Landau levels with both Rashba and Dresselhaus coupling

An electron in the continuum plane has H = ½π² + (σ_xπ_y − σ_yπ_x) + 0.3(σ_xπ_x − σ_yπ_y) − 0.1σ_z, with π = p + ½(−y, x) for a field B = 1, Pauli matrices σ and ħ = m = e = 1. With n the Landau index, the parity (−1)ⁿσ_z is conserved. Enclose E, the second Landau level of parity +1.

Bounds, including intermediate ones, are rounded outwards (lower ones down, upper ones up). Relative gaps and percentages come from the printed numbers.

The state (n, σ_z) has energy (n + ½) − 0.1σ_z. The Rashba term joins (n, ↑) to (n + 1, ↓), with the squared element 2·1·1²(n + 1) = 2(n + 1). The Dresselhaus term joins (n, ↓) to (n + 1, ↑), with 0.18(n + 1). The sector is a chain with energies aᵢ and bonds bᵢ from i to i + 1:
i | n, spin | aᵢ | bᵢ²
0 | 0, ↑ | 0.4 | 2
1 | 1, ↓ | 1.6 | 0.36
2 | 2, ↑ | 2.4 | 6
3 | 3, ↓ | 3.6 | 0.72
4 | 4, ↑ | 4.4 | 10
5 | 5, ↓ | 5.6 | 1.08
6 | 6, ↑ | 6.4 | 14
7 | 7, ↓ | 7.6 | 1.44
8 | 8, ↑ | 8.4 | 18
9 | 9, ↓ | 9.6 | 1.8
10 | 10, ↑ | 10.4 | 22
11 | 11, ↓ | 11.6 | 2.16

Cutting the chain gives upper bounds. For lower bounds, Cauchy–Schwarz trades each bond b of the tail for shifts −w and −b²/w of its two sites. If the tail then stays above ε, there are at most as many levels below ε as negative pivots dᵢ = aᵢ − ε − bᵢ²/dᵢ₊₁.

Keep 5 sites, with w alternating between 2.1 and 0.28 from b₄ on. Site 5 becomes 5.6 − 0.28 − 10/2.1 ≥ 0.558, and site 6 becomes 6.4 − 2.1 − 1.08/0.28 ≥ 0.442. Every two sites these rise by 0.095 and 0.71. At ε = 0.338:
  d₄ = 4.062 − 2.1 ≈ 1.962
  d₃ = 3.262 − 0.72/1.962 ≈ 2.8950275
  d₂ = 2.062 − 6/2.8950275 ≈ −0.010519
  d₁ = 1.262 + 0.36/0.010519 ≈ 35.49
  d₀ = 0.062 − 2/35.49 ≈ 0.0056
With one negative pivot, E ≥ 0.338. The plain cut at ε = 0.408 has
  d₄ = 3.992
  d₃ = 3.192 − 0.72/3.992 ≈ 3.0116393
  d₂ = 1.992 − 6/3.0116393 ≈ −0.0002705
  d₁ = 1.192 + 0.36/0.0002705 ≈ 1332
  d₀ = −0.008 − 2/1332 ≈ −0.0095
With two negative pivots, E ≤ 0.408.

Keep 10 sites, with w alternating between 0.23 and 2 from b₉ on. Site 10 becomes 10.4 − 2 − 1.8/0.23 ≥ 0.57391304, and site 11 becomes 11.6 − 0.23 − 22/2 ≥ 0.37000000. Every two sites these rise by 0.43 and 0. At ε = 0.34454479:
  d₉ = 9.25545521 − 0.23 ≈ 9.0254552
  d₈ = 8.05545521 − 18/9.0254552 ≈ 6.06109597
  d₇ = 7.25545521 − 1.44/6.06109597 ≈ 7.017874415
  d₆ = 6.05545521 − 14/7.017874415 ≈ 4.060549178
  d₅ = 5.25545521 − 1.08/4.060549178 ≈ 4.9894813349
  d₄ = 4.05545521 − 10/4.9894813349 ≈ 2.05123887391
  d₃ = 3.25545521 − 0.72/2.05123887391 ≈ 2.90444782166
  d₂ = 2.05545521 − 6/2.90444782166 ≈ −0.0103419289
  d₁ = 1.25545521 + 0.36/0.0103419289 ≈ 36.065209
  d₀ = 0.05545521 − 2/36.065209 ≈ 0.00000010
With one negative pivot, E ≥ 0.34454479. The plain cut at ε = 0.34454565 has
  d₉ = 9.25545435
  d₈ = 8.05545435 − 18/9.25545435 ≈ 6.110655173
  d₇ = 7.25545435 − 1.44/6.110655173 ≈ 7.0198004047
  d₆ = 6.05545435 − 14/7.0198004047 ≈ 4.0610956513
  d₅ = 5.25545435 − 1.08/4.0610956513 ≈ 4.98951626513
  d₄ = 4.05545435 − 10/4.98951626513 ≈ 2.05125204488
  d₃ = 3.25545435 − 0.72/2.05125204488 ≈ 2.90444921545
  d₂ = 2.05545435 − 6/2.90444921545 ≈ −0.01034179754
  d₁ = 1.25545435 + 0.36/0.01034179754 ≈ 36.0656504
  d₀ = 0.05545435 − 2/36.0656504 ≈ −0.000000078
With two negative pivots, E ≤ 0.34454565.

In exact arithmetic, with gaps relative to the cyclotron energy 1:
sites | first w | lower | upper | relative gap | seconds
2 | 0.71 | −0.2 | 2.6 | 2.8 | 0.03
3 | 2.1 | 0.2 | 2.0 | 1.8 | 0.04
4 | 0.37 | 0.33 | 0.48 | 0.15 | 0.03
5 | 2.1 | 0.338 | 0.408 | 0.070 | 0.04
6 | 0.28 | 0.3442 | 0.3503 | 0.0061 | 0.04
8 | 0.24 | 0.344543 | 0.344644 | 1.0e-4 | 0.03
10 | 0.23 | 0.34454479 | 0.34454565 | 8.6e-7 | 0.04
12 | 0.22 | 0.3445448251 | 0.3445448293 | 4.2e-9 | 0.04

The eigenstate's weights on sites 0 to 9 are about 0.0929, 1.4e-4, 0.4809, 0.3420, 0.0585, 0.0235, 0.0015, 4.4e-4, 1.7e-5 and 3.8e-6 (uncertified). They give ⟨σ_z⟩ ≈ 0.268. Second-order perturbation theory from site 1 gives 1.6 + 2/1.2 − 0.36/0.8 ≈ 2.817, which is above the best upper bound by 247% of 1.

The first three levels of each parity:
parity | level | lower | upper
+1 | 1 | −0.61281 | −0.61280
+1 | 2 | 0.34454 | 0.34455
+1 | 3 | 1.62613 | 1.62614
−1 | 1 | −0.31153 | −0.31152
−1 | 2 | 0.65089 | 0.65090
−1 | 3 | 1.02112 | 1.02113
The ground level has parity +1, and the first gap lies between 0.30127 and 0.30129, against 0.2 without spin–orbit coupling.